Building the Kantorovich potential of three electrons on 8 sites of a triangular lattice

A finite lattice model has three electrons, at most one per site. Along two unit vectors at 60°, the sites are A (2,0), B (0,1), C (2,1), D (0,2), E (1,2), F (2,2), G (0,3), H (1,3):

     A
  B   C
   D E F
    G H

The Coulomb pair energy 60/r is rounded to w = 60, 35, 30, 23 at squared distances r² = 1, 3, 4, 7. The mean occupations are ρ = A 0.2, B 0.2, C 0.6, D 0.4, E 0.6, F 0.4, G 0.4, H 0.2. A plan is a mixture of configurations (lists of occupied sites) with these means, and V is the least mean repulsion of any plan. No quantum state with these occupations has less.

The pair energies are
   B  C  D  E  F  G  H
A 35 60 30 35 30 23 23
B    30 60 35 23 30 23
C       35 60 60 30 35
D          60 30 60 35
E             60 60 60
F                35 60
G                   60

Given any potential u on the sites, call a configuration's repulsion minus its sum of u its net energy. If c is the lowest of the 56 net energies, averaging gives V ≥ c + Σ u_i ρ_i. Start from u = 0. The lowest configuration is ABH, so V ≥ c = 35 + 23 + 23 = 81.

If every lowest configuration has at most k electrons in a set S, but ρ(S) > k, raising u on S by δ gains δ(ρ(S) − k), until a fuller configuration ties. Each step scans many sets for an S with a large gain. It lists the configurations that are lowest, then one that ties with them soonest and its present net energy.
1. S = E has ρ = 0.6 but gets none from ABH. ABE has 1 there, at 105, so δ = 24. Now u = (0, 0, 0, 0, 24, 0, 0, 0), c = 81, V ≥ 95.4.
2. S = CDE has ρ = 1.6 but gets at most 1 from ABE, ABH. ADE has 2 there, at 125 − 24 = 101, so δ = 20. Now u = (0, 0, 20, 20, 44, 0, 0, 0), c = 61, V ≥ 107.4.
3. S = EFGH has ρ = 1.6 but gets 1 from ABE, ADE, BCE. AEG has 2 there, at 118 − 44 = 74, so δ = 13. Now u = (0, 0, 20, 20, 57, 13, 13, 13), c = 48, V ≥ 115.2.
4. S = CDEFG has ρ = 2.4 but gets at most 2 from ABE, ADE, AEG, AEH, BCE, BEF, BEH. CDE has 3 there, at 155 − 20 − 20 − 57 = 58, so δ = 10. Now u = (0, 0, 30, 30, 67, 23, 23, 13), c = 28, V ≥ 119.2.
5. S = ABCDFG has ρ = 2.2 but gets 2 from ADE, AEG, BCE, BEF, CDE. ADF has 3 there, at 90 − 30 − 23 = 37, so δ = 9. Now u = (9, 9, 39, 39, 67, 32, 32, 13), c = 10, V ≥ 121.
6. S = H has ρ = 0.2 but gets none from ADE, ADF, AEG, BCE, BCG, BEF, CDE. CDH has 1 there, at 105 − 39 − 39 − 13 = 14, so δ = 4. Now u = (9, 9, 39, 39, 67, 32, 32, 17), c = 10, V ≥ 121.8.
7. S = CEFGH has ρ = 2.2 but gets at most 2 from ADE, ADF, AEG, BCE, BCG, BEF, CDE, CDH. CEG has 3 there, at 150 − 39 − 67 − 32 = 12, so δ = 2. Now u = (9, 9, 41, 39, 69, 34, 34, 19), c = 6, V ≥ 122.2.
8. S = ACF has ρ = 1.2 but gets 1 from AEG, BCE, BCG, BEF, CDE, CDH, CEG. ADF has 2 there, at 90 − 9 − 39 − 34 = 8, so δ = 2. Now u = (11, 9, 43, 39, 69, 36, 34, 19), c = 4, V ≥ 122.6.

The lowest configurations can now be mixed into ρ, and such a plan attains the bound:
probability | configuration | repulsion | sum of u
0.4 | CEG | 60 + 30 + 60 = 150 | 146
0.2 | ADF | 30 + 30 + 30 = 90 | 86
0.2 | BEF | 35 + 23 + 60 = 118 | 114
0.2 | CDH | 35 + 35 + 35 = 105 | 101
Hence V = 0.4·150 + 0.2·90 + 0.2·118 + 0.2·105 = 122.6, which is 54.12 below the mean field, Σ_{i<j} w_ij ρ_i ρ_j = 176.72. Relative to that 54.12, the gap was 77% initially, 28% after step 2, 6.3% after step 4, 1.5% after step 6 and 0.74% after step 7.

An error in the potential leaves the bound valid, at this price:
change | a lowest configuration | change in c | change in Σ u_i ρ_i | loss
u_C + 5 | BCE | −5 | 3 | 2
u_C − 5 | ADF | 0 | −3 | 3
u_D + 5 | ADF | −5 | 2 | 3
u_D − 5 | AEG | 0 | −2 | 2
u_G + 5 | AEG | −5 | 2 | 3
u_G − 5 | ADF | 0 | −2 | 2
u_B + 5 | BCE | −5 | 1 | 4
u_B − 5 | ADF | 0 | −1 | 1